Rydberg blockade on a 16-site fragment of the body-centred cubic lattice, at detuning Δ = 0

Among 16 atoms, the blockaded pairs are 1–4, 2–4, 2–5, 2–6, 3–5, 3–6, 3–7, 4–8, 5–8, 5–9, 6–8, 6–9, 7–9, 8–10, 8–11, 8–12, 9–11, 9–12, 9–13, 10–14, 11–14, 11–15, 12–14, 12–15, 13–15, 13–16. No such pair may be doubly excited. In units of half the Rabi frequency, H = −Σ σˣᵢ − Δk on the allowed configurations, where k counts excited atoms and Δ = 0. Bound the lowest energy E₀.

Bounds, including those on Hψ/ψ, ⟨k⟩ and the cliques' levels, are rounded outwards (lower ones down, upper ones up). Widths come from the printed bounds.

Keeping the blockade only inside the cliques {1,4}, {2,5}, {3,7}, {6,9}, {8,10}, {11,14}, {12,15}, {13,16} enlarges the space, which can only lower the energy. Each clique is then a superatom whose drive grows as √size, with lowest level −√2 > −1.415, so E₀ ≥ −8×1.415 = −11.32.

Off-diagonal elements are ≤ 0, so E₀ ≥ min Hψ/ψ for any ψ > 0 (Barta). The N(k) configurations with k excitations leave at most F(k) atoms free to be excited. Take ψ = 0.71ᵏ. Then Hψ/ψ (last column) is lowest for an excited set that leaves the most free:
k | N | such a set | its free atoms | F | −k/0.71 − 0.71F ≥
0 | 1 | {} | {1…16} | 16 | −11.36
1 | 16 | {1} | {2,3,5…16} | 14 | −11.35
2 | 94 | {1,16} | {2,3,5…12,14,15} | 12 | −11.34
3 | 270 | {1,2,3} | {8…16} | 9 | −10.62
4 | 419 | {1,2,3,16} | {8…12,14,15} | 7 | −10.61
5 | 364 | {1,5,6,7,10} | {11,12,13,15,16} | 5 | −10.6
6 | 178 | {5,6,7,10,11,12} | {1,4,13,16} | 4 | −11.3
7 | 46 | {1,5,6,7,10,11,12} | {13,16} | 2 | −11.28
8 | 5 | {1,2,3,8,9,14,15,16} | {} | 0 | −11.27
So this ψ gives E₀ ≥ −11.36. From above, ψ = 0.7ᵏ weights the rows by N×0.49ᵏ ≈ 1, 7.84, 22.6, 31.8, 24.2, 10.3, 2.46, 0.312, 0.0166. The unrounded weights give ⟨k⟩ ≥ 3.121, so E₀ ≤ −(2/0.7)⟨k⟩ ≤ −8.91.

Now let ψ be any function of k. Barta gives E₀ ≥ −10.82 if every ratio r(k) = ψ(k+1)/ψ(k) has F(k)r(k) ≤ 10.82 − k/r(k−1). Rounding each down:
  r(0) = 10.82/16 → 0.676
  r(1) = (10.82 − 1/0.676)/14 → 0.667
  r(2) = (10.82 − 2/0.667)/12 → 0.651
  r(3) = (10.82 − 3/0.651)/9 → 0.69
  r(4) = (10.82 − 4/0.69)/7 → 0.717
  r(5) = (10.82 − 5/0.717)/5 → 0.769
  r(6) = (10.82 − 6/0.769)/4 → 0.754
  r(7) = (10.82 − 7/0.754)/2 → 0.768
and finally 10.82 − 8/0.768 ≈ 0.40 ≥ 0. This is a tridiagonal eigenproblem with squared off-diagonals (k+1)F(k) = 16, 28, 36, 36, 35, 30, 28, 16. Rayleigh's upper bound replaces F(k) by its mean (k+1)N(k+1)/N(k), giving 16, 2²×94/16 ≈ 23.5, 3²×270/94 ≈ 25.9, 4²×419/270 ≈ 24.8, 5²×364/419 ≈ 21.7, 6²×178/364 ≈ 17.6, 7²×46/178 ≈ 12.7, 8²×5/46 ≈ 6.96.

Barta's and Rayleigh's bounds, each optimized separately, with parameters counted after symmetry and widths relative to the 9.2254 that driving provably gains:
  ψ(k), from the two tridiagonal eigenvalues (8 parameters): [−10.8150, −8.9524], 20%
  a factor per excited atom (7 parameters): [−11.3138, −9.1691], 23%
  × a function of k (14 parameters): [−10.6023, −9.1762], 15%
  × a factor per free atom (20 parameters, 0.1 s): [−9.5335, −9.2180], 3.4%
  × second-neighbour pair factors (34 parameters, 0.1 s): [−9.4200, −9.2204], 2.2%
  eigenvector (all 1393 configurations): [−9.2255, −9.2254]

Eigenvectors also give E₀ ≥ −8.4333 at Δ = −0.25 and −10.1508 at 0.25. By concavity in Δ, the ground state's ⟨k⟩ lies between 4(9.2254 − 8.4333) = 3.1684 and 4(10.1508 − 9.2254) = 3.7016.